28 spin-polarized electrons on Haldane's sphere at 2l = 53 with V₁ repulsion

N = 28 spin-polarized electrons share the 54 orbitals of one Landau level on a sphere, a finite shell with l = 53/2. That is the value 2l = 2 N − 3 of the Moore–Read ν = 1/2 state. With n_m the number of pairs of angular momentum 2l − m (m odd), and Haldane's pseudopotentials V_m as coefficients,
H = n₁.
Bound the ground-state energy E.

Bounds are rounded outwards (lower ones down, upper ones up), and the certificate's constant down. Gaps come from the printed numbers.

The 27 numbers n_m ≥ 0 sum to 378. Spread evenly over the pair states they give 27.74, the mean energy of all 1.9×10¹⁵ states. The occupations 100011111100000001111111110000000001111111100000011110 of the L_z orbitals give E ≤ 18.57. An unrestricted determinant (1 s) gives E ≤ 17.23. Gaps to the best upper bound are given as shares of the 10.51 gained below that mean.

Minimizing ⟨H⟩ over mean n_m, under conditions that every state obeys, bounds E from below. The rank-k density multipole has the square G_k = 28 + 2 Σ R_k(m) n_m ≥ 0, where the 6j symbol in R_k(m) = 54(−1)^m{53/2 53/2 53−m; 53/2 53/2 k} makes it a polynomial in x = (53 − m)(54 − m)/1457.5 − 1: R₁ = x, R₂ = (8745 x² + 6 x − 2915)/5824. The 26 holes form h_m = n_m − (1/27) w_m ≥ 0 pairs in a channel of w_m states, so n₁ ≥ 35/9, n₃ ≥ 101/27, n₅ ≥ 97/27 and so on.
The G_k with k ≤ 6 leave the bound at the trivial 0.
With G₁, …, G₈ alone, the minimum 1.46 has n₁ ≈ 1.46, n₃ ≈ 74.93, n₉ ≈ 22.41, n₁₁ ≈ 88.24, n₂₁ ≈ 66.64, n₂₃ ≈ 41.00, n₃₅ ≈ 55.33, n₃₇ ≈ 15.75 and n₅₃ ≈ 12.24, where R₈ ≈ −0.450, 0.157, −0.288, −0.153, −0.193, −0.286, 0.151, −0.077, 1.000 and G₁ = G₂ = G₃ = G₄ = G₅ = G₆ = G₇ = G₈ = 0. Dually, with rounded multipliers, every V_m ≥ 0.1240 + 0.3637 R₁ + 0.5510 R₂ + 0.6442 R₃ + 0.6230 R₄ + 0.5075 R₅ + 0.3373 R₆ + 0.1687 R₇ + 0.0486 R₈, and Σ R_k n_m ≥ −14, so E ≥ 378·0.1240 − 14·3.2440 ≥ 1.45.
Each row gives the bound, and the multipole that its minimum violates most, both from unrounded n_m.
conditions | E ≥ | gap | worst multipole | time
G_k, k ≤ 6 | 0.00 | 164% | G₇ = −129 | 6 ms
G_k, k ≤ 8 | 1.46 | 150% | G₁₉ = −63 | 10 ms
G_k, k ≤ 10 | 1.46 | 150% | G₁₉ = −63 | 10 ms
G_k, k ≤ 12 | 1.50 | 150% | G₁₇ = −56 | 20 ms
G_k, k ≤ 16 | 1.52 | 149% | G₁₇ = −52 | 70 ms
G_k, k ≤ 20 | 4.19 | 124% | G₂₁ = −18 | 0.1 s
G_k, k ≤ 28 | 4.57 | 120% | G₃₂ = −13 | 0.6 s
G_k, k ≤ 53 | 4.60 | 120% | all ≥ 0 | 1 s
all G_k, holes | 4.63 | 120% | all ≥ 0 | 2 s

A rounded certificate for the full linear program subtracts
0.18525 G₁ + 0.25195 G₂ + 0.25731 G₃ + 0.21129 G₄ + 0.14085 G₅ + 0.07071 G₆ + 0.02251 G₇ + 0.00444 G₁₃ + 0.01548 G₁₄ + 0.04441 G₁₅ + 0.07356 G₁₆ + 0.09728 G₁₇ + 0.1012 G₁₈ + 0.08742 G₁₉ + 0.0603 G₂₀ + 0.0315 G₂₁ + 0.00533 G₂₂ + 0.00189 G₃₂ + 0.00147 G₃₃ + 0.00075 G₃₆ + 0.00262 G₄₅ + 0.00048 G₄₆ + 0.00751 h₁₉ + 0.00437 h₃₁ + 0.01433 h₅₁ + 0.02848 h₅₃
from H, leaving the constant −46.67382 and pair energies ≥ 0.13573. So E ≥ 378·0.13573 − 46.67382 ≥ 4.63. The best trial state's excess of 12.60 over that sits, by unrounded values, in G₄ (13%), G₅ (12%), G₃ (11%), G₁₇ (8%), G₁₈ (8%) and G₆ (7%), with the other 41% in smaller terms.

For cubic O, O†O + OO† has no three-body part, so it constrains the n_m too. Its positivity for O = a†a†a† (T1: 75 blocks up to 9×9, 0.3 s) gives 8.37 (gap 84%). Adding O = a†a†a (T2: 79 blocks up to 27×27, 1 s) gives 11.68 (gap 53%). In all, 11.68 ≤ E ≤ 17.23, with the lower bound from the run with T2, whose own certificate isn't printed.

The mean n_m for m ≤ 19 at each optimum, and the structure factor from all the unrounded n_m (uncertified):
m | x | spread evenly | linear program | + T1, T2 | best trial
1 | 0.89 | 27.74 | 4.64 | 11.69 | 17.23
3 | 0.75 | 26.68 | 60.06 | 42.65 | 33.83
5 | 0.61 | 25.62 | 18.20 | 25.13 | 27.07
7 | 0.48 | 24.57 | 3.84 | 16.97 | 19.69
9 | 0.36 | 23.51 | 30.58 | 21.42 | 22.00
11 | 0.24 | 22.45 | 22.44 | 28.56 | 25.82
13 | 0.13 | 21.40 | 41.75 | 24.69 | 25.33
15 | 0.02 | 20.34 | 13.11 | 21.56 | 21.41
17 | −0.09 | 19.28 | 25.04 | 16.84 | 17.40
19 | −0.18 | 18.23 | 2.56 | 15.96 | 15.67
G_k/28 for k = 1, …, 12, linear program: 0, 0, 0, 0, 0, 0, 0, 0.62, 4.03, 1.72, 1.00, 1.69.
+ T1, T2: 0.001, 0.02, 0.06, 0.12, 0.19, 0.31, 0.51, 1.03, 1.96, 1.37, 0.95, 0.70.
Best trial: 0.04, 0.10, 0.18, 0.28, 0.38, 0.47, 0.55, 0.75, 1.59, 0.84, 0.67, 0.63.

Adding ⟨H⟩ ≤ 17.23 and extremizing each quantity proves that every ground state has 25.17 ≤ ⟨n₃⟩ ≤ 44.12, 3.28 ≤ ⟨G₉⟩ ≤ 79.28 and G₁ ≤ 33.9. As L(L + 1) = 728.75 G₁, its angular momentum is L ≤ 156, out of a possible 364.